Sobolev-type inequalities for a three-term power-law potential in three dimensions

(a) A particle in three dimensions has H = −∇² + V with V = r⁴/4 + 9r³ − 6/r (ħ²/2m = 1). E₀ is its lowest energy with angular momentum ℓ = 2. Bound E₀ from below by integrals over the classically allowed region.
(b) As in (a), with V = 9r⁴ + 9r³ − 6/r.

Bounds are rounded outwards (lower ones down, upper ones up), and integrals are rounded up. Gaps and percentages come from the rounded numbers as printed.

(a) Writing ψ = r²Yf(r), with Y a spherical harmonic, makes f a radial function in 7 dimensions, with ∇²f = f″ + 6f′/r and weight r⁶.

On the line, a well −v binds with energy at most κ², where κ^(2p − 1) = Cₚ∫vᵖ, C₁ = 1/2, C₂ = 3/16 and C₃ = 5/36 (Keller's sharp form of Sobolev's inequality). In the variable ln r, H ≥ μ says that the well r²(μ − V) binds with κ ≤ 5/2. V increases, so for μ = V(R) it is enough that Cₚ∫r^(2p − 1)(μ − V)ᵖ dr over (0, R) is at most (5/2)^(2p − 1).

With r = Rs, μ − V = a(1 − s⁴) + b(1 − s³) + k(1/s − 1), where a = R⁴/4, b = 9R³ and k = 6/R. Let Iₚ = ∫r^(2p − 1)(μ − V)ᵖ over (0, R).

I₁ = R²(a/3 + 3b/10 + k/2) = R⁶/12 + 27R⁵/10 + 3R. At R = 0.9, with each term rounded up, that is at most 0.045 + 1.595 + 2.7 = 4.34, within the allowed 5, so E₀ ≥ (1/4)·0.9⁴ + 9·0.9³ − 6/0.9 = 7003/120000 > 0.058.

I₂ = R⁴(a²/12 + 45ab/308 + 11ak/84 + 9b²/140 + 5bk/42 + k²/12) = R¹²/192 + 405R¹¹/1232 + 729R¹⁰/140 + 11R⁷/56 + 45R⁶/7 + 3R². At R = 1.25, with each term rounded up, that is at most 0.08 + 3.83 + 48.5 + 0.94 + 24.53 + 4.69 = 82.57, within the allowed 250/3, so E₀ ≥ (1/4)·1.25⁴ + 9·1.25³ − 6/1.25 = 68549/5120 > 13.388.

I₃ = R⁶(8a³/315 + 1532a²b/23205 + 68a²k/1365 + 179ab²/3120 + 23abk/260 + ak²/24 + b³/60 + 13b²k/330 + 4bk²/105 + k³/60) = R¹⁸/2520 + 1149R¹⁷/30940 + 4833R¹⁶/4160 + 243R¹⁵/20 + 17R¹³/910 + 621R¹²/520 + 1053R¹¹/55 + 3R⁸/8 + 432R⁷/35 + 18R³/5. At R = 1.25, with each term rounded up, that is at most 0.1 + 1.7 + 41.3 + 345.4 + 0.4 + 17.4 + 222.9 + 2.3 + 58.9 + 7.1 = 697.5, within the allowed 5625/8, so E₀ ≥ (1/4)·1.25⁴ + 9·1.25³ − 6/1.25 = 68549/5120 > 13.388.

Upper bound. The mean energy of any trial state is at least E₀. The state f = e^(−a²r²/2) has ⟨rⁿ⁺²⟩/⟨rⁿ⟩ = (n + 7)/(2a²) and ⟨r⟩ = 16/(5√π·a), and kinetic energy 7a²/2. So ⟨H⟩ = 7a²/2 + 63/(16a⁴) + 576/(5√π·a³) − 32a/(5√π), which has a minimum near a = 2.08, and a = 21/10 gives E₀ ≤ 3087/200 + 625/3087 + 12800/(1029√π) − 336/(25√π) < 15.073.

So 13.388 ≤ E₀ ≤ 15.073, a gap of 11% of the kinetic energy (15.1). Numerically (uncertified) E₀ ≈ 15.0549. On the same scale the lower bounds 0.058, 13.388 and 13.388 miss it by 99%, 11% and 11%, and the upper by 0.12%.

(b) With r = Rs, μ − V = a(1 − s⁴) + b(1 − s³) + k(1/s − 1), where a = 9R⁴, b = 9R³ and k = 6/R.

I₁ = R²(a/3 + 3b/10 + k/2) = 3R⁶ + 27R⁵/10 + 3R. At R = 0.85, with each term rounded up, that is at most 1.132 + 1.199 + 2.55 = 4.881, within the allowed 5, so E₀ ≥ 9·0.85⁴ + 9·0.85³ − 6/0.85 > 3.16.

I₂ = R⁴(a²/12 + 45ab/308 + 11ak/84 + 9b²/140 + 5bk/42 + k²/12) = 27R¹²/4 + 3645R¹¹/308 + 729R¹⁰/140 + 99R⁷/14 + 45R⁶/7 + 3R². At R = 1.08, with each term rounded up, that is at most 17 + 27.6 + 11.25 + 12.12 + 10.21 + 3.5 = 81.68, within the allowed 250/3, so E₀ ≥ 9·1.08⁴ + 9·1.08³ − 6/1.08 > 18.02.

I₃ = R⁶(8a³/315 + 1532a²b/23205 + 68a²k/1365 + 179ab²/3120 + 23abk/260 + ak²/24 + b³/60 + 13b²k/330 + 4bk²/105 + k³/60) = 648R¹⁸/35 + 372276R¹⁷/7735 + 43497R¹⁶/1040 + 243R¹⁵/20 + 11016R¹³/455 + 5589R¹²/130 + 1053R¹¹/55 + 27R⁸/2 + 432R⁷/35 + 18R³/5. At R = 1.079, with each term rounded up, that is at most 72.8 + 175.3 + 141.2 + 38.1 + 65.1 + 107.1 + 44.2 + 24.9 + 21.1 + 4.6 = 694.4, within the allowed 5625/8, so E₀ ≥ 9·1.079⁴ + 9·1.079³ − 6/1.079 > 17.94.

Upper bound. The state f = e^(−a²r²/2) has ⟨rⁿ⁺²⟩/⟨rⁿ⟩ = (n + 7)/(2a²) and ⟨r⟩ = 16/(5√π·a), and kinetic energy 7a²/2. So ⟨H⟩ = 7a²/2 + 567/(4a⁴) + 576/(5√π·a³) − 32a/(5√π), which has a minimum near a = 2.39, and a = 12/5 gives E₀ ≤ 504/25 + 4375/1024 + 25/(3√π) − 384/(25√π) < 20.47.

So 18.02 ≤ E₀ ≤ 20.47, a gap of 12% of the kinetic energy (20.0). Numerically (uncertified) E₀ ≈ 20.439. On the same scale the lower bounds 3.16, 18.02 and 17.94 miss it by 86%, 12% and 12%, and the upper by 0.16%.